A rational local energy for an exponential well

(a) A particle in three dimensions has H = −∇² + V with V = −12e^(−r) (ħ²/2m = 1). E₀ is its lowest energy. Bound E₀ by Barta's inequality, with a polynomial factor in the positive function, and by a trial state.
(b) As in (a), with V = −60e^(−r).

Bounds are rounded outwards (lower ones down, upper ones up). Gaps and percentages come from the rounded numbers as printed.

(a) The ground state has no node, so work among s states. On u = rψ, with u(0) = 0, H acts as −u″ + Vu. Put z = 1 − e^(−r) ∈ (0, 1), so that z′ = 1 − z and V = 12z − 12.

If u > 0 and U = Hu/u, the energy of any gu is ∫u²(g′² + Ug²), so E₀ ≥ inf U.

Take u = φ = z e^(−r). Then
  u′/φ = 1/z − 2
  u″/φ = 4 − 3/z
  U = 3/z − 16 + 12z
  z(U + 4) = 3 − 12z + 12z² = 12(z − 1/2)² ≥ 0
so E₀ ≥ −4.

Take u = (1 + 5z/3)φ with φ = z e^(−4r/3). Then
  u′/φ = 1/z + 1 − 50z/9
  u″/φ = −1/(3z) − 121/9 + 500z/27
  U = (1/(3z) + 13/9 − 716z/27 + 20z²)/(1 + 5z/3)
  z(3 + 5z)(U + 17/5) = 1 + 218z/15 − 563z²/9 + 60z³ = 60z(z − 11/20)² + (31/9)(z − 21/40)² + 81/1600 ≥ 0
so E₀ ≥ −17/5 = −3.4.

Take u = (1 + 17z/10 + 9z²/4)φ with φ = z e^(−8r/5). Then
  u′/φ = 1/z + 4/5 + 63z/100 − 207z²/20
  u″/φ = −4/(5z) − 41/50 − 16659z/500 + 4761z²/100
  U = (4/(5z) − 559/50 + 12459z/500 − 5421z²/100 + 27z³)/(1 + 17z/10 + 9z²/4)
  z(20 + 34z + 45z²)(U + 76/25) = 16 − 814z/5 + 15043z²/25 − 4737z³/5 + 540z⁴ = 540(z² − 1579z/1800 + 1/6)² + (2401/400)(z − 20/49)² + 133z²/750 ≥ 0
so E₀ ≥ −76/25 = −3.04.

Upper bound. The mean energy of any trial state is at least E₀. The state u = z e^(−ar) has ⟨zⁿ⁺¹⟩/⟨zⁿ⟩ = (n + 3)/(2a + n + 3), and kinetic energy a(a + 1). So ⟨H⟩ = a(a + 1) − 12 + 36/(2a + 3), which has a minimum near a = 0.972, and a = 1 gives E₀ ≤ 2 − 12 + 36/5 = −14/5 = −2.8.

A more flexible state does better. Take u = (1 + 7z/2)φ with φ = z e^(−3r/2), so that u′/φ = 1/z + 9/2 − 49z/4. Averaging over the normalized φ², ⟨zⁿ⁺¹⟩/⟨zⁿ⟩ = (n + 3)/(n + 6), so ⟨1/z²⟩ = 10, ⟨1/z⟩ = 5/2, ⟨z⟩ = 1/2, ⟨z²⟩ = 2/7 and ⟨z³⟩ = 5/28. Then
  norm = ⟨1 + 7z + 49z²/4⟩ = 1 + 7/2 + 7/2 = 8
  kinetic = ⟨1/z² + 9/z − 17/4 − 441z/4 + 2401z²/16⟩ = 10 + 45/2 − 17/4 − 441/8 + 343/8 = 16
  potential = ⟨−12 − 72z − 63z² + 147z³⟩ = −12 − 36 − 18 + 105/4 = −159/4
and E₀ ≤ (16 − 159/4)/8 = −95/32 < −2.968.

So −3.040 ≤ E₀ ≤ −2.968, a gap of 2.4% of the binding energy. Numerically (uncertified) E₀ ≈ −2.9766. On the same scale the lower bounds −4.000, −3.400 and −3.040 miss it by 34%, 14% and 2.1%, and the upper bounds −2.800 and −2.968 by 5.9% and 0.29%.

(b) Put z = 1 − e^(−r) ∈ (0, 1), so that z′ = 1 − z and V = 60z − 60.

Take u = φ = z e^(−2r). Then
  u′/φ = 1/z − 3
  u″/φ = 9 − 5/z
  U = 5/z − 69 + 60z
  z(U + 69/2) = 5 − 69z/2 + 60z² = 60(z − 23/80)² + 13/320 ≥ 0
so E₀ ≥ −69/2 = −34.5.

Take u = (1 + 4z)φ with φ = z e^(−7r/2). Then
  u′/φ = 1/z + 7/2 − 22z
  u″/φ = 121z − 239/4
  U = (−1/4 − 301z + 240z²)/(1 + 4z)
  (1 + 4z)(U + 255/8) = 253/8 − 347z/2 + 240z² = 240(z − 347/960)² + 1031/3840 ≥ 0
so E₀ ≥ −255/8 = −31.875.

Take u = (1 + 7z/2 + 71z²/6)φ with φ = z e^(−13r/3). Then
  u′/φ = 1/z + 5/3 + 40z/3 − 781z²/9
  u″/φ = −8/(3z) + 160/9 − 3103z/9 + 17182z²/27
  U = (8/(3z) − 700/9 + 1753z/9 − 30682z²/27 + 710z³)/(1 + 7z/2 + 71z²/6)
  z(6 + 21z + 71z²)(U + 121/4) = 16 − 1711z/6 + 21647z²/12 − 168137z³/36 + 4260z⁴ = (z − 2/5)²[4260(z − 3/20)² + 22/45 + 559z/36] + 16(z − 61/320)² + 1259/288000 ≥ 0
so E₀ ≥ −121/4 = −30.25.

Upper bound. The state u = z e^(−ar) has ⟨zⁿ⁺¹⟩/⟨zⁿ⟩ = (n + 3)/(2a + n + 3), and kinetic energy a(a + 1). So ⟨H⟩ = a(a + 1) − 60 + 180/(2a + 3), which has a minimum near a = 2.42, and a = 2 gives E₀ ≤ 6 − 60 + 180/7 = −198/7 < −28.285.

A more flexible state does better. Take u = (1 + 7z)φ with φ = z e^(−15r/4), so that u′/φ = 1/z + 37/4 − 161z/4. Averaging over the normalized φ², ⟨zⁿ⁺¹⟩/⟨zⁿ⟩ = 2(n + 3)/(2n + 21), so ⟨1/z²⟩ = 323/8, ⟨1/z⟩ = 19/4, ⟨z⟩ = 2/7, ⟨z²⟩ = 16/161 and ⟨z³⟩ = 32/805. Then
  norm = ⟨1 + 14z + 49z²⟩ = 1 + 4 + 112/23 = 227/23
  kinetic = ⟨1/z² + 37/(2z) + 81/16 − 5957z/8 + 25921z²/16⟩ = 323/8 + 703/8 + 81/16 − 851/4 + 161 = 1305/16
  potential = ⟨−60 − 780z − 2100z² + 2940z³⟩ = −60 − 1560/7 − 4800/23 + 2688/23 = −60324/161
and E₀ ≤ (1305/16 − 60324/161)/(227/23) < −29.699.

So −30.250 ≤ E₀ ≤ −29.699, a gap of 1.9% of the binding energy. Numerically (uncertified) E₀ ≈ −29.7674. On the same scale the lower bounds −34.500, −31.875 and −30.250 miss it by 16%, 7.1% and 1.6%, and the upper bounds −28.285 and −29.699 by 5.0% and 0.23%.